Density-matrix conditions for an 11-site piece of the triangular lattice in the Hubbard model

The sites, with one orbital each, lie on a triangular grid:

   1
 2   3   4   5       6
   7       8   9  10
                11

The 15 nearest-neighbour bonds are 1–2–3–4–5, 8–9–10–11, 1–3, 2–7, 3–7, 4–8, 5–8, 5–9, 6–10 and 9–11. The Hamiltonian is H = −Σ tᵢⱼhᵢⱼ + U Σ nᵢ↑nᵢ↓, where hᵢⱼ = Σσ (c†ᵢσ cⱼσ + h.c.) hops along a bond. The hopping tᵢⱼ is 1.5 on 6–10, and 1 on the other bonds, with U = 12.

We bound E₀, the lowest energy of this finite lattice model with nine electrons and any spin, by minimizing ⟨H⟩ under conditions that every two-electron density matrix obeys. The dual solutions are verified in interval arithmetic.

Bounds are rounded outwards (lower ones down, upper ones up). Gaps, gains and their percentages come from the printed numbers.

The one-electron levels are −3.027, −2.621, −1.861, −0.464, 0, 0.274, 1, 1.209, 1.505, 1.839 and 2.146, so nine free electrons leave an open shell, with one in the orbital at 0. The best determinant found gives E₀ ≤ −5.467 and a Lanczos vector of spin 1/2 over 152,460 determinants gives E₀ ≤ −7.786, a correlation energy of 2.319.

Averaged over spin rotations and the four permutations of the sites that preserve H, the one- and two-electron density matrices have 2023 distinct entries, which fix ⟨H⟩ and are tied by ⟨Σnᵢ⟩ = 9 and ⟨c†c(Σnᵢ − 9)⟩ = 0. Condition D asks for ⟨A†A⟩ ≥ 0 for every combination A of products cc, which gives blocks of 66 singlet and 55 triplet pairs. Alone, it lets all 36 electron pairs take the ground state of two electrons with the one-body terms divided by 8. That energy is at least −0.7098 for a singlet and −0.7061 for a triplet, so E₀ ≥ 36×(−0.7098) = −25.5528. This puts 6.58 electrons in one orbital.

Q does the same for c†c†, and G for c†c less a constant, with 121 charge and 121 spin operators. T1 and T2 ask for ⟨A†A + AA†⟩ ≥ 0 with A made of ccc or of c†cc, in which three-electron terms cancel. Here their terms lie on at most two sites or on one of the 20 connected triples. Symmetry splits the blocks further.

conditions | largest block | seconds | E₀ ≥ | gap/correlation energy
DQ | 47 | 4.9 | −12.826 | 217%
DG | 83 | 6.7 | −9.901 | 91%
DQG | 83 | 7.4 | −9.452 | 72%
DQG + T1 | 98 | 8.9 | −8.954 | 50%
DQG + T2 terms within a bond | 83 | 8.8 | −9.234 | 62%
DQG + T2 terms on any two sites | 231 | 15 | −8.742 | 41%
DQG + T1 + T2 | 303 | 23 | −8.405 | 27%
DQG at Sᶻ = ½, without the spin average | 165 | 100 | −9.381 | 69%

The optima found violate the missing conditions by these lowest eigenvalues, for A with a unit vector of coefficients over distinct products of spin orbitals.

optimum | Q (singlet, triplet) | G (charge, spin) | T1 (spin ½, 3/2) | T2 (spin ½, 3/2)
D | −3.4, −3.4 | −13, −23 | −2.9, −1.7 | −11, −11
DQ | imposed | −0.52, −0.67 | −0.13, −0.068 | −0.66, −0.69
DG | −0.073, −0.0032 | imposed | −0.082, −0.032 | −0.10, −0.057
DQG | imposed | imposed | −0.057, −0.021 | −0.081, −0.059
DQG + T1 | imposed | imposed | imposed | −0.061, −0.055

A most violated T2 operator at the DQG optimum has 3%, 74% and 23% of its weight on one, two and three sites. Of the 1.047 that T1 and T2 gain together, T1 alone brings 48% and T2 within bonds 21%. Taking one block out of DQG lowers its unrounded bound by 4.391 for D's singlets, 0.820 for G's spin block, 0.448 for Q's singlets, 0.077 for G's charge block and 0.012 for D's triplets, and by under 0.001 for Q's triplets. Some of the uncertified optimal moments compare with the symmetry-averaged trial state's as follows.

moment | DQ | DQG | all five | trial state
⟨n₁⟩ | 0.868 | 0.869 | 0.875 | 0.876
⟨n₂⟩ | 0.787 | 0.798 | 0.785 | 0.791
⟨n₃⟩ | 0.795 | 0.771 | 0.735 | 0.699
⟨n₄⟩ | 0.843 | 0.822 | 0.819 | 0.819
⟨n₅⟩ | 0.755 | 0.763 | 0.773 | 0.772
⟨n₁↑n₁↓⟩ | 0.003 | 0.008 | 0.011 | 0.012
⟨n₂↑n₂↓⟩ | 0.003 | 0.010 | 0.015 | 0.017
⟨n₃↑n₃↓⟩ | 0.003 | 0.011 | 0.018 | 0.018
⟨n₄↑n₄↓⟩ | 0.003 | 0.009 | 0.013 | 0.013
⟨n₅↑n₅↓⟩ | 0.001 | 0.010 | 0.014 | 0.016
⟨h₁₂⟩ | 0.866 | 0.672 | 0.623 | 0.598
⟨h₁₃⟩ | 0.730 | 0.623 | 0.616 | 0.618
⟨h₂₃⟩ | 0.934 | 0.780 | 0.777 | 0.769
⟨h₃₄⟩ | 0.694 | 0.610 | 0.627 | 0.554
⟨h₄₅⟩ | 0.783 | 0.663 | 0.619 | 0.505
⟨S₁·S₂⟩ | −0.510 | −0.242 | −0.230 | −0.269
⟨S₁·S₃⟩ | −0.342 | −0.186 | −0.174 | −0.180
⟨S₂·S₃⟩ | −0.430 | −0.193 | −0.161 | −0.125
⟨S₃·S₄⟩ | −0.302 | −0.105 | −0.107 | −0.021
natural occupation 4 | 1.343 | 1.036 | 1.020 | 1.149
natural occupation 5 | 1.000 | 0.992 | 0.984 | 1.000
natural occupation 6 | 0.380 | 0.641 | 0.681 | 0.765

As the electron number N varies, the first three rungs give these lower bounds.

N | best determinant | trial spin | E₀ ≤ | DQ | DG | DQG | last gap/correlation energy
5 | −8.409 | 1/2 | −10.486 | −12.010 | −10.758 | −10.693 | 10%
6 | −8.172 | 0 | −10.971 | −13.386 | −11.383 | −11.292 | 11%
7 | −7.524 | 1/2 | −10.247 | −13.755 | −11.414 | −11.162 | 34%
8 | −6.689 | 1 | −9.395 | −13.571 | −10.964 | −10.575 | 44%
9 | −5.467 | 1/2 | −7.786 | −12.826 | −9.901 | −9.452 | 72%
10 | −3.856 | 0 | −5.611 | −11.233 | −7.847 | −7.559 | 111%
11 | −2.190 | 1/2 | −3.060 | −7.533 | −3.923 | −3.780 | 83%